Raising a lower bound with T1 and T2 operators, a few at a time: one C–C σ bond and one C–H σ bond of glycolonitrile with its C2–C3 bond stretched to 2.40 Å

Glycolonitrile (C₂H₃NO, SMILES OCC#N, with its heavy atoms numbered from the left), with its C2–C3 bond stretched from 1.45 to 2.40 Å. Bond lengths in Å: C2–H6 1.10. We keep 4 electrons in 4 atom-centred combinations of RHF/6-31G orbitals, and freeze the other 26. They are 1 = sp(C2→H6), 2 = s(H6), 3 = p(C2→C3), 4 = sp(C3→C2).

Let a_p and b_p remove an up and a down electron from orbital p, and E_pq = a_p†a_q + b_p†b_q. Then H = Σ h_pq E_pq + ½ Σ (pq|rs) (E_pq E_rs − δ_qr E_ps) is defined by these rounded integrals, with h_pq = h_qp and (pq|rs) = (qp|rs) = (rs|pq). Any others are set to zero. That can drop small repulsion integrals, apart from their mean field, which we add to h. With that and the rounding, this H is only a model of the active space. Energies are in millihartree.
h11 = −1811, h22 = −1446, h33 = −1596, h44 = −1498, h12 = −431, h13 = −108, h14 = −7, h23 = 29, h24 = −7, h34 = −110
(11|11) = 819, (11|22) = 495, (11|33) = 600, (11|44) = 265, (22|22) = 818, (22|33) = 359, (22|44) = 204, (33|33) = 611, (33|44) = 307, (44|44) = 654
(12|12) = 13, (13|13) = 67, (14|14) = 2, (23|23) = 6, (34|34) = 8
(11|12) = 9, (11|13) = 4, (11|14) = −2, (11|23) = −2, (11|24) = −3, (11|34) = −28, (22|12) = 26, (22|13) = −7, (22|14) = 2, (22|23) = −25, (22|24) = −12, (22|34) = −11, (33|12) = −9, (33|13) = 18, (33|23) = 10, (33|34) = −17, (44|13) = 24, (44|14) = −4, (44|23) = 9, (44|24) = 3, (44|34) = 7
(12|23) = −3, (13|14) = −7, (13|23) = 2, (13|34) = 7

E₀ is the lowest energy of this finite-basis H for 4 electrons with total spin 0. ⟨H⟩ is linear in the moments γ_pq = ⟨E_pq⟩ and Γ(pq|rs) = ⟨E_pq E_rs⟩ − δ_qr γ_ps, the spin-free one- and two-electron reduced density matrices (RDMs). As H is real, we can take the state to be real, with γ_pq = γ_qp and Γ(pq|rs) = Γ(rs|pq) = Γ(qp|sr). Minimizing ⟨H⟩ over all values of the moments that meet a chosen set of necessary conditions is a semidefinite program, and gives a lower bound (the variational 2-RDM method, or bootstrap).

Our operators are the excitations E_pq, the triplet excitations M_pq = √6 b_p†a_q, the singlet pairs S_pq = b_q a_p + b_p a_q, the triplet pairs T_pq = √6 a_q a_p, the hole pairs S† and T†, and c_p = √2 a_p and c†. The square roots only clear fractions. Averaging a state over all directions of its spin leaves γ and Γ unchanged, so we always do so, for trial states too. Then γ and Γ determine the averages of our operators' products, through ⟨a_p†a_q⟩ = γ_pq/2, ⟨a_p†b_r†b_s a_q⟩ = [2Γ(pq|rs) + Γ(ps|rq)]/6 and ⟨a_p†a_r†a_s a_q⟩ = [Γ(pq|rs) − Γ(ps|rq)]/6, and the same with a and b exchanged.

The N-representability conditions that we impose are:
- Sum rules, two for the number of electrons and one for the total spin: Σ γ_pp = 4, Σ_r Γ(pq|rr) = 3γ_pq and Σ_r Γ(pr|rq) = 0.
- The square O†O has ⟨O†O⟩ ≥ 0 for every real combination O of the operators in a chosen basis, so that their moment matrix ⟨A†B⟩ is positive semidefinite. It has a block for each type of operator, and the constant 1 counts as type E. Complete blocks give the P (S, T), Q (S†, T†) and G (E, M) conditions.

For a cubic operator O, the three-body terms cancel in the anticommutator {O†, O} = O†O + OO†, which we take as its square. So ⟨{O†, O}⟩ ≥ 0 is one more condition on the same moments (Erdahl). Cubic operators in the basis get blocks of their own, with entries ⟨{A†, B}⟩. The blocks Ec and Ma hold the products E_pq c_r (spin 1/2) and M_pq a_r (spin 3/2), and if complete they give the T2 condition. Sc and Ta hold S_pq c_r (spin 1/2) and T_pq a_r (spin 3/2), and give T1. Not all are independent, as S_pq c_r + S_qr c_p + S_rp c_q = 0.

This H is small enough to diagonalize, so we do that first. To make a trial state, we take the main kets of the exact lowest state, and optimize and round their amplitudes. This trial state, which we don't normalize, gives an upper bound. In its kets, pq creates the singlet pair a_p†b_q† + a_q†b_p†, and pp creates a_p†b_p†.
ψ = 500|11 44⟩ + 465|12 44⟩ + 383|12 34⟩ + 360|11 34⟩ + 294|22 44⟩ + 267|22 34⟩ + 136|12 33⟩ + 123|11 33⟩ + 103|22 33⟩ − 51|11 24⟩ − 32|33 44⟩ + 31|14 22⟩ + 15|13 24⟩ + 15|23 44⟩ − 14|11 23⟩ − 12|24 33⟩ + 7|13 22⟩
Its energy is U ≈ −5086.556, and its correlation energy, counted from the determinant of its most occupied natural orbitals, is 38. The orbitals hold 1.16, 0.84, 0.61 and 1.39 electrons. By the gap we mean U minus the lower bound, and by a gain or loss a rise or fall of the lower bound. We also use E₀ to judge our progress and decide when to stop.

We start with every linear and quadratic operator in the basis. The bound is then −5087.980.

At each step we look for single operators or small groups that would rule out the current minimizer, and shortlist them, mainly by cheap estimates that use ψ. We try each candidate by solving again, and keep the one that raises the bound most per operator. Those that we show or work through are picked afterwards: the winner, and a sample that favours large gains and violations. Choices are made before rounding, and ties or very near ties are broken arbitrarily. Gains, losses and computed bounds follow from the rounded gaps, so a very small gain or loss shows as zero. Moments, matrix entries, weights and other diagnostics are each rounded from unrounded values, so they can disagree in the last digits, or show as zero when small. Numbers are computed in floating point unless they are called proved. Proved bounds are rounded outwards, and the windows between them come from the printed numbers, as do percentages. By the minimizer we mean the optimal moments, taken near their analytic centre if they aren't unique.

In tables, O combines the new operators, and perhaps some already in the basis, so that its square has a negative average at the minimizer.

Step 1. The gap is 1.424. We try 22 candidates, and show 6.
The off-diagonal moments that lower the minimizer's energy most, relative to ψ, are Γ(13|31) = −0.372 (−0.355 in ψ; coefficient 67 in ⟨H⟩, counting every term with this moment), Γ(13|13) = −0.020 (−0.016 in ψ; coefficient 67 in ⟨H⟩), γ13 = 0.0455 (0.0444 in ψ; coefficient −216 in ⟨H⟩) and Γ(13|14) = 0.024 (0.013 in ψ; coefficient −14 in ⟨H⟩).
add | O | ⟨{O†, O}⟩ | in ψ | gain
M11a2, M21a4, M32a3 | M11a2 + 0.05 M32a3 − 0.04 M21a4 | −0.0034 | 0.0028 | 0.160
M11a2, M31a4, M32a3, M41a4 | M11a2 − 0.5 M31a4 + 0.5 M32a3 − 0.3 M41a4 | −0.012 | 0.0092 | 0.296
M21a2, M21a3, M33a4, M41a2 | M33a4 + M41a2 + 0.5 M21a2 + 0.2 M21a3 | −0.012 | 0.014 | 0.346
S11c2, S13c4, S14c3, S22c1 | S22c1 + 0.9 S13c4 − 0.7 S14c3 + 0.4 S11c2 | −0.014 | 0.017 | 0.140
S11c3, S22c3, S22c4, S44c3 | S44c3 − 0.5 S11c3 + 0.4 S22c3 + 0.2 S22c4 | −0.011 | 0.0082 | 0.115
S12c3, S23c1 | S23c1 + 0.53 S12c3 | −0.0021 | 0.0021 | 0.093
We keep M21a2, M21a3, M33a4 and M41a2.

The dual solution is a certificate: it writes ⟨H⟩ as the bound plus nonnegative terms, such as weighted squares. A term's slack is its value in ψ, so the slacks add up to the gap and show where the bound, or ψ, falls short. In a tight certificate, an operator's square can therefore have a large weight only if the operator nearly annihilates ψ. A certificate's split into squares isn't unique, so squares that we quote in different places can come from different splits.

Step 2. The gap is 1.078. We try 24 candidates, and show 9.
Slack in each block or other part of the certificate, leaving out any that rounds to zero: E 0.67, M 0.10, S 0.04, S† 0.07, T 0.05, T† 0.05, Ma 0.10.
Terms with most slack, taking at most one from each block: the square of E22 + 0.41 E11 + 0.28 E12 − 1.47 + … with weight 228 has 0.37; the square of M33a4 + 0.6 M21a2 + 0.45 M41a2 + 0.11 M21a3 with weight 75 has 0.10; the square of M11 + 0.66 M43 + 0.62 M21 + 0.46 M22 + … with weight 16 has 0.09.
(a) The minimizer has Γ(23|32) = −0.240 (−0.248 in ψ; coefficient 6 in ⟨H⟩) and Γ(13|24) = 0.0143 (0.0118 in ψ; coefficient 0 in ⟨H⟩). For A = M23a4, B = M42a3, C = M41a4 and D = M42a4,
⟨{A†, A}⟩ = 3γ22 − 2Γ(22|33) − 2Γ(22|44) − Γ(23|32) − Γ(24|42) + Γ(33|44) − Γ(34|43) = 0.0043
⟨{A†, B}⟩ = 3Γ(24|24) = −0.0093, ⟨{B†, B}⟩ = 3γ44 + Γ(22|33) − 2Γ(22|44) − Γ(23|32) − Γ(24|42) − 2Γ(33|44) − Γ(34|43) = 1.6494
⟨{A†, C}⟩ = −2Γ(13|24) − Γ(14|23) = −0.0475, ⟨{B†, C}⟩ = Γ(12|43) − Γ(13|42) = 1.3131, ⟨{C†, C}⟩ = 3γ44 − Γ(11|44) − 2Γ(14|41) − 3Γ(44|44) = 1.562
⟨{A†, D}⟩ = −3Γ(23|24) = −0.0394, ⟨{B†, D}⟩ = Γ(22|34) − Γ(23|42) − 3Γ(34|44) = −0.9358, ⟨{C†, D}⟩ = −Γ(12|44) − 2Γ(14|42) = 0.012, ⟨{D†, D}⟩ = 3γ44 − Γ(22|44) − 2Γ(24|42) − 3Γ(44|44) = 1.666
So O = A − 0.6B + 0.52C − 0.3D has ⟨{O†, O}⟩ = −0.0042, against 0.0078 in ψ.
Adding M23a4, M41a4, M42a3 and M42a4 gains 0.413.
(b) The minimizer has Γ(23|32) = −0.240 (−0.248 in ψ; coefficient 6 in ⟨H⟩). For A = M33a4, B = M21a2 and C = M22a4,
⟨{A†, A}⟩ = 3γ33 − 3Γ(33|33) − Γ(33|44) − 2Γ(34|43) = 0.0035
⟨{A†, B}⟩ = 0, ⟨{B†, B}⟩ = 3γ22 − Γ(11|22) − 2Γ(12|21) − 3Γ(22|22) = 0.0135
⟨{A†, C}⟩ = −Γ(22|33) − 2Γ(23|32) = −0.059, ⟨{B†, C}⟩ = 2Γ(12|24) + Γ(14|22) = −0.127, ⟨{C†, C}⟩ = 3γ22 − 3Γ(22|22) − Γ(22|44) − 2Γ(24|42) = 1.78
So O = A + 0.7B + 0.08C has ⟨{O†, O}⟩ = −0.0022, against 0.00045 in ψ.
Adding M22a4 gains 0.080.
Gains from other candidates: M11a2 → 0.011; M11a4 → 0.080; M12a3, M22a3 and M42a4 → 0.099; M31a4 → 0.098; M32a3 → 0.063; M32a4 → 0.069; M41a3 → 0.029.
We keep M23a4, M41a4, M42a3 and M42a4. To see why M41a4 and M42a3 go together, note that (M41a4)†|12 34⟩ = (M42a3)†|11 44⟩ and (M41a4)†|13 24⟩ = −(M42a3)†|11 44⟩. In ψ, |12 34⟩, |13 24⟩ and |11 44⟩ have amplitudes 383, 15 and 500, so they cancel in the adjoint of M41a4 − 0.74 M42a3. Its square averages to 0.53 in ψ, against 1.6 for M41a4 alone. The new certificate has M42a3 in the square of M23a4 − 0.51 M21a2 − 0.45 M42a3 + 0.43 M41a4 + …, with weight 46.

Step 3. The gap is 0.665. We try 22 candidates.
Slack by part: E 0.28, M 0.10, S 0.05, S† 0.05, T 0.02, T† 0.02, Ma 0.15.
Terms with most slack: the square of E11 − 0.95 E22 − 0.93 E12 + 0.68 E33 + … with weight 114 has 0.14; the square of M33a4 + 0.84 M41a2 + 0.31 M23a4 − 0.23 M42a3 + … with weight 50 has 0.11.
As a check, we then solve for each operator not yet in block Ma, with these gains: M11a2 → 0.011; M11a3 → 0.045; M11a4 → 0.099; M12a3 → 0.015; M12a4 → 0.000; M13a4 → 0.000; M21a4 → 0.012; M22a3 → 0.046; M22a4 → 0.099; M31a2 → 0.092; M31a3 → 0.000; M31a4 → 0.004; M32a3 → 0.011; M32a4 → 0.028; M41a3 → 0.024; M43a4 → 0.070.
The best of these is also the best of our candidates. We keep M11a4, which takes two electrons from sp(C2→H6) and sp(C3→C2) and puts one into sp(C2→H6). The new certificate has M11a4 in the square of M33a4 + 0.69 M21a2 − 0.53 M41a2 − 0.14 M11a4 + …, with weight 46, and its cross terms with M11a4 supply 25 of the coefficient 67 of Γ(13|31) in ⟨H⟩.

Step 4. The gap is 0.566. We try 21 candidates, and show 9.
The minimizer has Γ(14|41) = −0.793 (−0.798 in ψ; coefficient 2 in ⟨H⟩) and Γ(14|14) = −0.0032 (−0.0048 in ψ; coefficient 2 in ⟨H⟩). For A = M41a2, B = M12a4, C = M21a4 and D = M21a3,
⟨{A†, A}⟩ = 3γ44 + Γ(11|22) − 2Γ(11|44) − Γ(12|21) − Γ(14|41) − 2Γ(22|44) − Γ(24|42) = 0.0049
⟨{A†, B}⟩ = 3Γ(14|14) = −0.0097, ⟨{B†, B}⟩ = 3γ11 − 2Γ(11|22) − 2Γ(11|44) − Γ(12|21) − Γ(14|41) + Γ(22|44) − Γ(24|42) = 0.9953
⟨{A†, C}⟩ = −3Γ(24|24) = 0.0063, ⟨{B†, C}⟩ = −3Γ(12|12) = −1.1657, ⟨{C†, C}⟩ = 3γ22 − 2Γ(11|22) + Γ(11|44) − Γ(12|21) − Γ(14|41) − 2Γ(22|44) − Γ(24|42) = 1.5438
⟨{A†, D}⟩ = −3Γ(23|24) = −0.0379, ⟨{B†, D}⟩ = 0, ⟨{C†, D}⟩ = Γ(11|34) − Γ(13|41) − 2Γ(22|34) − Γ(23|42) = 0.3977, ⟨{D†, D}⟩ = 3γ22 − 2Γ(11|22) + Γ(11|33) − Γ(12|21) − Γ(13|31) − 2Γ(22|33) − Γ(23|32) = 0.996
So O = A − 0.5B − 0.45C + 0.22D has ⟨{O†, O}⟩ = −0.0014, against 0.0042 in ψ.
Adding M12a4 and M21a4 gains 0.164, and separately they gain 0.088 and 0.072.
Other candidates:
add | O | ⟨{O†, O}⟩ | in ψ | gain
M12a3 | M23a4 − 0.7 M33a4 + 0.23 M21a3 + 0.15 M12a3 + 0.1 M11a4 + 0.03 M42a4 | −0.0015 | 0.0020 | 0.048
M12a3, M22a3 | M41a2 + 0.6 M21a3 + 0.54 M12a3 − 0.2 M22a3 − 0.07 M42a3 | −0.0027 | 0.0028 | 0.066
M21a4 | M23a4 − 0.8 M33a4 + 0.16 M11a4 + 0.1 M21a3 + 0.07 M21a4 + 0.03 M42a4 | −0.0020 | 0.0015 | 0.072
M31a2 | M31a2 − 0.9 M23a4 − 0.1 M41a4 − 0.06 M42a4 | −0.0021 | 0.0018 | 0.140
M31a4 | M41a2 + 0.18 M31a4 + 0.18 M42a4 + 0.15 M21a3 + 0.1 M11a4 + 0.1 M41a4 | −0.00068 | 0.0019 | 0.073
M32a3 | M41a2 + 0.7 M33a4 − 0.63 M32a3 − 0.58 M42a4 + 0.5 M21a2 + 0.13 M21a3 | −0.00078 | 0.0025 | 0.015
M32a4 | M23a4 + 0.6 M32a4 + 0.55 M42a3 + 0.52 M42a4 + 0.06 M11a4 | −0.0033 | 0.0038 | 0.076
M43a4 | M33a4 + M43a4 − 0.13 M11a4 − 0.12 M21a3 + 0.08 M41a4 − 0.08 M42a4 | −0.00053 | 0.0022 | 0.035
We keep M31a2, which takes two electrons from sp(C2→H6) and s(H6) and puts one into p(C2→C3).

Step 5. The gap is 0.426. We try 19 candidates, and show 8.
Terms with most slack: the square of E33 + 0.58 E11 + 0.57 E43 − 1.56 + … with weight 182 has 0.11; the square of M23a4 − 0.69 M31a2 + 0.21 M41a4 + 0.18 M41a2 + … with weight 72 has 0.06.
The minimizer has Γ(22|33) = 0.5377 (0.5355 in ψ) and Γ(23|32) = −0.2450 (−0.2480 in ψ; coefficient 6 in ⟨H⟩). For A = M31a2, B = M23a4, C = M31a4 and D = M42a4,
⟨{A†, A}⟩ = 3γ33 + Γ(11|22) − 2Γ(11|33) − Γ(12|21) − Γ(13|31) − 2Γ(22|33) − Γ(23|32) = 0.01560
⟨{A†, B}⟩ = 0, ⟨{B†, B}⟩ = 3γ22 − 2Γ(22|33) − 2Γ(22|44) − Γ(23|32) − Γ(24|42) + Γ(33|44) − Γ(34|43) = 0.00679
⟨{A†, C}⟩ = Γ(11|24) − Γ(12|41) − Γ(23|34) − 2Γ(24|33) = −0.1252, ⟨{B†, C}⟩ = −3Γ(13|23) = 0.0562, ⟨{C†, C}⟩ = 3γ33 − 2Γ(11|33) + Γ(11|44) − Γ(13|31) − Γ(14|41) − 2Γ(33|44) − Γ(34|43) = 1.663
⟨{A†, D}⟩ = Γ(13|44) + 2Γ(14|43) = 0.0672, ⟨{B†, D}⟩ = −3Γ(23|24) = −0.0368, ⟨{C†, D}⟩ = −2Γ(12|43) − Γ(13|42) = −1.351, ⟨{D†, D}⟩ = 3γ44 − Γ(22|44) − 2Γ(24|42) − 3Γ(44|44) = 1.651
So O = A − 0.9B + 0.17C + 0.08D has ⟨{O†, O}⟩ = −0.00073, against 0.00058 in ψ.
Adding M31a4 gains 0.103.
Other candidates:
add | O | ⟨{O†, O}⟩ | in ψ | gain
M11a2 | M31a2 + 0.8 M11a2 − 0.8 M23a4 − 0.15 M42a4 − 0.1 M42a3 | −0.0026 | 0.0024 | 0.047
M11a3, M12a4, M21a4 | M41a2 − 0.66 M12a4 − 0.65 M21a4 + 0.3 M21a3 − 0.07 M11a3 + 0.06 M42a4 | −0.0061 | 0.0014 | 0.145
M12a3 | M33a4 − 0.6 M31a2 − 0.3 M21a3 − 0.18 M12a3 − 0.1 M11a4 + 0.1 M41a4 | −0.0016 | 0.0010 | 0.034
M12a4, M21a4 | M41a2 − 0.6 M12a4 − 0.5 M21a4 + 0.24 M21a3 + 0.05 M42a4 | −0.0041 | 0.0022 | 0.093
M21a4 | M33a4 − 0.5 M31a2 − 0.16 M11a4 − 0.13 M21a3 − 0.07 M21a4 + 0.07 M41a4 | −0.0012 | 0.00075 | 0.067
M32a4 | M23a4 − 0.8 M21a2 + 0.8 M32a4 + 0.8 M42a3 + 0.71 M42a4 + 0.14 M11a4 | −0.0082 | 0.0056 | 0.054
M43a4 | M23a4 − 0.8 M31a2 + 0.7 M43a4 − 0.5 M21a2 + 0.13 M41a4 − 0.07 M21a3 | −0.0012 | 0.00078 | 0.025
We keep M31a4, which takes two electrons from sp(C2→H6) and sp(C3→C2) and puts one into p(C2→C3).

Step 6. The gap is 0.323. We try 15 candidates, and show 4.
add | O | ⟨{O†, O}⟩ | in ψ | gain
M12a3 | M33a4 − 0.5 M23a4 − 0.21 M21a3 − 0.13 M12a3 − 0.09 M11a4 + 0.03 M42a3 | −0.00043 | 0.00041 | 0.023
M13a4 | M41a2 + 0.8 M21a2 − 0.4 M13a4 + 0.22 M21a3 + 0.08 M11a4 − 0.04 M42a3 | −0.00069 | 0.00063 | 0.023
M32a4 | M23a4 + 0.8 M32a4 + 0.74 M42a3 − 0.7 M21a2 + 0.7 M42a4 + 0.12 M11a4 | −0.0067 | 0.0049 | 0.088
M41a3 | M23a4 + 0.7 M31a4 + 0.6 M41a4 + 0.53 M41a3 + 0.2 M42a4 + 0.1 M11a4 | −0.0031 | 0.0015 | 0.052
We keep M32a4, which takes two electrons from s(H6) and sp(C3→C2) and puts one into p(C2→C3).

Step 7. The gap is 0.235. We try 15 candidates, and show 8.
Slack by part: E 0.122, M 0.017, S 0.007, S† 0.022, T 0.007, T† 0.007, Ma 0.053.
Terms with most slack: the square of E11 − 0.92 E12 − 0.86 E22 + 0.64 E21 + … with weight 151 has 0.08; the square of M23a4 − 0.82 M33a4 − 0.7 M21a2 − 0.57 M31a2 + … with weight 61 has 0.045.
add | O | ⟨{O†, O}⟩ | in ψ | gain
M11a2 | M11a2 − 0.97 M42a3 − 0.77 M42a4 − 0.6 M32a4 + 0.34 M41a4 | −0.0022 | 0.0022 | 0.042
M12a4 | M31a2 + 0.3 M21a2 + 0.11 M32a4 + 0.09 M21a3 + 0.08 M11a4 − 0.07 M12a4 | −0.00013 | 0.00018 | 0.012
M13a4 | M31a2 + 0.6 M33a4 − 0.47 M13a4 − 0.38 M42a3 − 0.27 M42a4 + 0.244 M41a4 | −0.00018 | 0.00076 | 0.011
M21a4 | M23a4 + 0.24 M32a4 − 0.19 M31a4 + 0.11 M42a3 + 0.055 M11a4 + 0.05 M21a4 | −0.00022 | 0.00021 | 0.039
M22a3 | M21a2 − 0.33 M41a4 + 0.24 M42a3 − 0.17 M31a4 + 0.14 M21a3 + 0.05 M22a3 | −0.00035 | 0.00048 | 0.007
M32a3 | M42a3 − 0.8 M32a3 + 0.62 M32a4 − 0.36 M41a4 | −0.0018 | 0.0020 | 0.042
M41a3 | M23a4 + 0.66 M41a4 + 0.52 M31a4 + 0.43 M41a3 − 0.23 M42a3 + 0.08 M11a4 | −0.0030 | 0.00021 | 0.034
M43a4 | M43a4 + 0.9 M23a4 − 0.8 M21a2 + 0.25 M41a4 + 0.21 M32a4 − 0.13 M21a3 | −0.00048 | 0.00062 | 0.018
We keep M11a2, which takes two electrons from sp(C2→H6) and s(H6) and puts one into sp(C2→H6).

Step 8. The gap is 0.193. We try 16 candidates, and show 7.
add | O | ⟨{O†, O}⟩ | in ψ | gain
M11a3 | M11a2 + 0.8 M41a2 − 0.7 M31a2 − 0.3 M23a4 + 0.07 M11a3 − 0.06 M32a4 | −0.00080 | 0.00046 | 0.029
M12a3, M41a3 | M31a2 − 0.9 M23a4 − 0.13 M41a4 − 0.08 M41a3 + 0.07 M21a3 + 0.05 M12a3 | −0.00045 | 0.00058 | 0.034
M13a4 | M31a2 − 0.5 M13a4 − 0.35 M42a3 − 0.257 M42a4 + 0.21 M41a4 + 0.017 M11a4 | −0.00012 | 0.00038 | 0.014
M21a4 | M23a4 + 0.24 M32a4 − 0.196 M31a4 + 0.11 M42a3 + 0.055 M11a4 + 0.05 M21a4 | −0.00025 | 0.00020 | 0.027
M22a3 | M11a2 + 0.7 M41a2 − 0.6 M31a2 − 0.3 M23a4 − 0.07 M22a3 − 0.05 M32a4 | −0.00061 | 0.00061 | 0.026
M41a3 | M23a4 + 0.56 M41a4 + 0.44 M31a4 + 0.36 M41a3 − 0.2 M42a3 + 0.07 M11a4 | −0.00085 | 0.00011 | 0.019
M43a4 | M43a4 + 0.6 M41a2 + 0.35 M31a4 + 0.32 M41a4 − 0.28 M42a3 − 0.21 M32a4 | −0.00053 | 0.00081 | 0.044
We keep M43a4, which takes two electrons from p(C2→C3) and sp(C3→C2) and puts one into sp(C3→C2).

Step 9. The gap is 0.149. We try 10 candidates, and show 8.
Slack by part: E 0.073, M 0.005, S 0.012, S† 0.029, T 0.001, T† 0.001, Ma 0.028.
Terms with most slack: the square of E11 − 0.78 E12 − 0.57 E22 − 0.64 + … with weight 225 has 0.073; the square of S44† + 0.72 S34† + 0.29 S33† + 0.17 S14† + … with weight 110 has 0.020.
The minimizer has Γ(12|14) = 0.0119 (0.0131 in ψ; coefficient 0 in ⟨H⟩) and Γ(11|24) = −0.0880 (−0.0863 in ψ; coefficient −6 in ⟨H⟩). For A = M21a2, B = M33a4, C = M12a4 and D = M21a4,
⟨{A†, A}⟩ = 3γ22 − Γ(11|22) − 2Γ(12|21) − 3Γ(22|22) = 0.01256
⟨{A†, B}⟩ = 0, ⟨{B†, B}⟩ = 3γ33 − 3Γ(33|33) − Γ(33|44) − 2Γ(34|43) = 0.00303
⟨{A†, C}⟩ = 3Γ(12|14) = 0.03576, ⟨{B†, C}⟩ = −Γ(12|33) − 2Γ(13|32) = −0.00459, ⟨{C†, C}⟩ = 3γ11 − 2Γ(11|22) − 2Γ(11|44) − Γ(12|21) − Γ(14|41) + Γ(22|44) − Γ(24|42) = 1.0017
⟨{A†, D}⟩ = Γ(11|24) − Γ(12|41) − 3Γ(22|24) = −0.08341, ⟨{B†, D}⟩ = −Γ(12|33) − 2Γ(13|32) = −0.00459, ⟨{C†, D}⟩ = −3Γ(12|12) = −1.1663, ⟨{D†, D}⟩ = 3γ22 − 2Γ(11|22) + Γ(11|44) − Γ(12|21) − Γ(14|41) − 2Γ(22|44) − Γ(24|42) = 1.5352
So O = A + 0.8B + 0.3C + 0.28D has ⟨{O†, O}⟩ = −0.00044, against 0.00070 in ψ.
Adding M12a4 and M21a4 gains 0.041, and separately they gain 0.008 and 0.012.
Gains from other candidates: M11a3 → 0.009; M11a3, M12a4 and M21a4 → 0.051; M12a3 → 0.013; M13a4 → 0.003; M21a4 → 0.012; M22a3 → 0.009; M41a3 → 0.004.
We keep M12a4 and M21a4. Note that M12a4|22 44⟩ = −M21a4|11 44⟩. These kets have amplitudes 294 and 500 in ψ, so they cancel in M12a4 + 0.59 M21a4. Its square averages to 0.16 in ψ, against 1.0 for M12a4 alone. The new certificate has M21a4 in the square of M43a4 + 0.77 M12a4 + 0.72 M21a4 + 0.43 M23a4 + …, with weight 20, and its cross terms with M21a4 supply 13 of the coefficient 48 of Γ(13|44) in ⟨H⟩.

With 16 operators added, the bound is −5086.664 and the gap is 0.108. We stop here, because little is left to gain in this way.

Gains from completing one block: Ec → 0.077; Ma → 0.030; Sc → 0.030; Ta → 0.000.
Completing every cubic block would leave a gap of 0.031.

To see which of the first 8 choices still matter, we take each out of the final basis in turn:
operators | gain when added | loss if removed now
M21a2, M21a3, M33a4, M41a2 | 0.346 | 0.418
M23a4, M41a4, M42a3, M42a4 | 0.413 | 0.260
M11a4 | 0.099 | 0.019
M31a2 | 0.140 | 0.016
M31a4 | 0.103 | 0.066
M32a4 | 0.088 | 0.119
M11a2 | 0.042 | 0.018
M43a4 | 0.044 | 0.035

A cheaper search takes the candidate with the highest score per operator at each step, without trying the others. Let −v be the lowest eigenvalue that the candidate's block would have at the minimizer, and s the average in ψ of that eigenvector's square. To offset the factors √6, we divide the violations in blocks Ma and Ta by 1.5 before comparing them. From the same start, each score picks up to 13 operators, and stops sooner if it finds no candidate that fits. These are its picks, and the gap after each:
By the violation v: S11c3, S22c3, S22c4 and S44c3 → 1.309; S34c1 → 1.194; S11c4 and S13c2 → 0.909; S24c1 → 0.605; S14c2 → 0.494; S44c1 → 0.364; S11c2 → 0.338; S22c1 → 0.264; S33c1 → 0.241.
By the relative violation v/(v + s): M22a4 and M33a4 → 1.331; M21a2 → 1.060; M41a4 → 1.032; M41a2 → 0.993; M21a3 → 0.961; M13a4 → 0.893; M12a3 → 0.808; M31a2 → 0.692; M32a4 → 0.556; M21a4 → 0.389; M23a4 → 0.300; M41a3 → 0.239.
By their product v²/(v + s): S11c3, S22c3, S22c4 and S44c3 → 1.309; S14c3 → 1.197; S12c3 and S24c1 → 0.707; S11c4 and S33c4 → 0.611; S13c4 → 0.521; S14c2 → 0.312; S33c1 → 0.246; S11c2 → 0.207.
The search above left 0.193 after 13 operators.

The sum-of-squares certificate for the conditions that we chose, rounded to rational numbers and verified in exact arithmetic, proves E₀ ≥ −5086.664. These are some of its main squares:
weight | operator | slack
207 | E11 − 0.75 E12 − 0.51 E22 − 0.74 + … | 0.048
70 | M23a4 + 0.36 M43a4 − 0.23 M33a4 + 0.15 M41a2 + … | 0.009
65 | M41a2 − 0.52 M31a2 + 0.48 M21a2 + 0.41 M33a4 + … | 0.001
58 | M43a4 − 0.44 M21a2 − 0.38 M31a2 + 0.32 M12a4 + … | 0.007
39 | M42a3 + 0.63 M32a4 + 0.62 M42a4 − 0.48 M41a4 + … | 0.003
15 | M11a2 − 0.56 M21a2 − 0.44 M12a4 − 0.43 M21a4 + … | 0.001
The operator E11 − 1.2 E12 takes an electron from the antibonding combination of sp(C2→H6) and s(H6), φ1 − 1.2φ2 (where φ_p is orbital p), which holds only 0.02 electrons. So its square averages to only 0.075 in ψ, against 1.7 for E11 alone.

With the trial state, we have proved −5086.664 ≤ E₀ ≤ −5086.555, a window of 0.109, or 0.29% of ψ's correlation energy. Our earlier diagonalization gave E₀ ≈ −5086.586, so the lower bound is off by 0.078 and the upper by 0.031.